Electron capture from hydrogen (n = 3) into N⁶⁺ (n = 15)

An electron in ℝ³ has H = −½Δ − 7/r_A − 1/r_B in atomic units, with A and B fixed R apart. In ξ = (r_A+r_B)/R and η = (r_B−r_A)/R, the level 17vσ of NH⁷⁺ has axial angular momentum m = 0, no node in ξ and 16 nodes in η, and 18wσ has one more in η (the names are those of the united atom). How close do their energies E come for 90 ≤ R ≤ 140?

Bounds are rounded outwards (lower ones down, upper ones up). Percentages and the tables' bounds on the gap come from the printed numbers.

A's n = 15 parabolic state with n₁ = 0, n₂ = 14 has E ≈ −0.1089 − 1/R − 45/R² − 2186/R³, and B's n = 3 state with n₂ = 2 has E ≈ −1/18 − 7/R − 63/R² − 504/R³. To order 1/R these uncertified curves meet at 6/(4/75) = 113, and with all their terms at 113. Their combinations have 14 + 2 = 16 or 17 nodes in η.

With E = −2p²/R², 2r_Ar_B(H−E) is the sum of X = −∂(ξ²−1)∂ + p²(ξ²−1) − 8Rξ on ξ > 1 and Y = −∂(1−η²)∂ + p²(1−η²) − 6Rη on |η| < 1. Both levels use X's lowest eigenvalue α, with Y's 17th or 18th β. Those never coincide, so 17vσ and 18wσ can't cross. As α + β grows with p and vanishes at a level, the level is above a trial energy exactly when α + β > 0 there. On Laguerre and Legendre series, X and Y are diagonal plus a sum of squares. Dropping the squares beyond a cut gives exact floors under α and β, and zeroing the coefficients beyond it gives ceilings.
At R = 110.4 and p = 27.6, 17vσ has α ≤ −845.79 and β ≤ 845.60, so α + β ≤ −0.19, and 18wσ has α ≥ −845.8 and β ≥ 846.0, so α + β ≥ 0.2. In Y, 761.8(1−η²) − 662.4η crests at η = −0.43 with the value 905.8, 60.2 above 17vσ's β ≈ 845.6, so the electron has to tunnel from B to A.

At 110.4, cuts at N Laguerre and L Legendre terms give:
N | L | 17vσ | 18wσ | apart by at least | time
3 | 33 | [−0.233, −0.124] | [−0.202, −0.115] | overlap | 30 ms
3 | 36 | [−0.184, −0.124] | [−0.159, −0.120] | overlap | 30 ms
3 | 39 | [−0.1280, −0.1249] | [−0.1272, −0.1237] | overlap | 40 ms
4 | 42 | [−0.12539, −0.12502] | [−0.12499, −0.12484] | 0.00003 | 40 ms
4 | 46 | [−0.125068, −0.125063] | [−0.124932, −0.124927] | 0.000131 | 40 ms
5 | 50 | [−0.125064, −0.125063] | [−0.124928, −0.124927] | 0.000135 | 50 ms

From 90 to 140 the two trade places. The last column has each one's probability (uncertified) of being on B's side of the crest in Y's potential.
R | 17vσ | 18wσ | gap ≤ | on B
90 | [−0.1431, −0.1430] | [−0.1339, −0.1338] | 0.0093 | 0.91, 0.14
109.5 | [−0.12565, −0.12564] | [−0.12524, −0.12523] | 0.00042 | 0.96, 0.04
110.1 | [−0.12524, −0.12523] | [−0.12505, −0.12504] | 0.00020 | 0.82, 0.18
110.4 | [−0.1250639, −0.1250638] | [−0.1249279, −0.1249278] | 0.000137 | 0.49, 0.51
110.7 | [−0.12494, −0.12493] | [−0.12476, −0.12475] | 0.00019 | 0.15, 0.85
111 | [−0.12485, −0.12484] | [−0.12457, −0.12456] | 0.00029 | 0.05, 0.95
140 | [−0.120, −0.119] | [−0.110, −0.109] | 0.011 | <0.01, >0.99

A table says nothing between its rows, but the product RE falls as R grows, by the virial theorem. So on a stretch [x, y] the gap is at least (y × 18wσ's floor at y − x × 17vσ's ceiling at x)/y. For instance,
on [129, 140], (129×0.121 − 140×0.11)/140 ≥ 0.00149;
on [121.9, 129], (121.9×0.1223 − 129×0.1141)/129 ≥ 0.00146;
on [117.6, 121.9], (117.6×0.1232 − 121.9×0.1179)/121.9 ≥ 0.000954;
on [110.422, 110.491], (110.422×0.125053 − 110.491×0.124882)/110.491 ≥ 9.29×10⁻⁵;
on [110.353, 110.422], (110.353×0.125088 − 110.422×0.124918)/110.422 ≥ 9.18×10⁻⁵;
on [110.276, 110.353], (110.276×0.12513 − 110.353×0.12495)/110.353 ≥ 9.26×10⁻⁵;
on [98, 103.3], (98×0.135 − 103.3×0.1274)/103.3 ≥ 0.000673;
on [90, 98], (90×0.143 − 98×0.1296)/98 ≥ 0.00172.
26 stretches prove a gap of at least 8.00×10⁻⁵, 45 stretches (2.7 s) prove 0.000125, and 89 stretches (5.8 s) prove 0.000134. So the least gap is in [0.000134, 0.000137], which fixes it to 2.2%; its top end is 0.25% of hydrogen's n = 3 binding energy.

The slopes of the two series differ by 6/R² + 36/R³ − 5045/R⁴ = 0.000488 at R = 110. With that, Landau–Zener theory (no bound) gives even odds of capture in one passage at the radial speed π(0.000137)²/(2 ln 2 × 0.000488) = 8.7×10⁻⁵.